Bazley's bounds for two electrons in a one-dimensional trap, with truncated Coulomb repulsion

Two electrons in ℝ have H = ½(p₁² + p₂² + r₁² + r₂²) + V in oscillator units, with V = 2/(0.5 + r) at distance r. E is the lowest level with odd relative parity (a triplet) and an unexcited centre of mass.

Bounds are rounded outwards (lower ones down, upper ones up). Gaps and other percentages come from the printed numbers.

Write the state as f(r) times the free r exp(−r²/4). On f, H = 2 + K + V, and means ⟨…⟩ have the weight r² exp(−r²/2). Here Krᵏ = k rᵏ − k(k + 1) rᵏ⁻², so Kr² = −6 + 2r² and Kr⁴ = −20r² + 4r⁴. ⟨Krᵏ⟩ = 0 and ⟨r⟩ = μ = 2√(2/π) ≈ 1.595769 give ⟨r²⟩ = 3, ⟨r³⟩ = 4μ, ⟨r⁴⟩ = 15, ⟨r⁵⟩ = 24μ, ⟨r⁶⟩ = 105, ⟨r⁷⟩ = 192μ, ⟨r⁸⟩ = 945 and ⟨r⁹⟩ = 1920μ.

K has eigenfunctions f₀ = 1, f₁ = 1 − (1/3)r² and f₂ = 1 − (2/3)r² + (1/15)r⁴, at 0, 2 and 4, and ⟨f₁²⟩ = ⟨1 − (2/3)r² + (1/9)r⁴⟩ = 1 − 2 + 5/3 = 2/3 and ⟨f₂²⟩ = ⟨1 − (4/3)r² + (26/45)r⁴ − (4/45)r⁶ + (1/225)r⁸⟩ = 1 − 4 + 26/3 − 28/3 + 21/5 = 8/15. If P projects on the first n, Schwarz's inequality gives Bazley's V ≥ P(PV⁻¹P)⁻¹P. K plus this smaller operator is an n × n matrix with all other levels untouched, so its levels are lower bounds. V⁻¹ = (0.5 + r)/2 needs
⟨f₀|0.5 + r|f₀⟩ = ⟨1/2 + r⟩ = 1/2 + μ
⟨f₀|0.5 + r|f₁⟩ = ⟨1/2 + r − (1/6)r² − (1/3)r³⟩ = 1/2 + μ − 1/2 − (4/3)μ = −(1/3)μ
⟨f₁|0.5 + r|f₁⟩ = ⟨1/2 + r − (1/3)r² − (2/3)r³ + (1/18)r⁴ + (1/9)r⁵⟩ = 1/3 + μ
⟨f₀|0.5 + r|f₂⟩ = ⟨1/2 + r − (1/3)r² − (2/3)r³ + (1/30)r⁴ + (1/15)r⁵⟩ = −(1/15)μ
⟨f₁|0.5 + r|f₂⟩ = ⟨1/2 + r − (1/2)r² − r³ + (13/90)r⁴ + (13/45)r⁵ − (1/90)r⁶ − (1/45)r⁷⟩ = −(1/3)μ
⟨f₂|0.5 + r|f₂⟩ = ⟨1/2 + r − (2/3)r² − (4/3)r³ + (13/45)r⁴ + (26/45)r⁵ − (2/45)r⁶ − (4/45)r⁷ + (1/450)r⁸ + (1/225)r⁹⟩ = 4/15 + μ.
Normalized, V⁻¹ ≈ [[1.048, −0.3257, −0.07284], [−0.3257, 1.447, −0.4460], [−0.07284, −0.4460, 1.746]], which is inverted before rounding.
n = 1 gives the level 2/(1/2 + μ) ≈ 0.954 < 2, so E − 2 ≥ 0.954.
For n = 2, inverting and adding K gives [[1.0261, 0.2310], [0.2310, 2.7432]], with lowest eigenvalue 1.88465 − √(0.85855² + 0.2310²) ≈ 0.996 < 4, so E − 2 ≥ 0.995.
For n = 3, inverting and adding K gives [[1.046, 0.270, 0.113], [0.270, 2.820, 0.221], [0.113, 0.221, 4.634]], with lowest eigenvalue 1.004 < 6, so E − 2 ≥ 1.004.

Rayleigh–Ritz in the same functions gives upper bounds. Here are the bounds on E − 2, with gaps relative to V's shift of this level, about 1.01.
n | lower | upper | gap
1 | 0.954 | 1.068 | 11%
2 | 0.995 | 1.018 | 2.3%
4 | 1.0075 | 1.0135 | 0.59%
8 | 1.0112 | 1.0129 | 0.17%
16 | 1.01232 | 1.01273 | 0.041%
32 | 1.012623 | 1.012715 | 0.0091%
The last step divides the gap by 0.041/0.0091 ≈ 4.5, and 97% of the rest is the lower bound's, measured from the middle of the final enclosure. Inner projections and Rayleigh–Ritz on 16 powers of r, odd ones included (0.14 s), give 1.0127122822 ≤ E − 2 ≤ 1.0127122891. Altogether 3.0127122822 ≤ E ≤ 3.0127122891.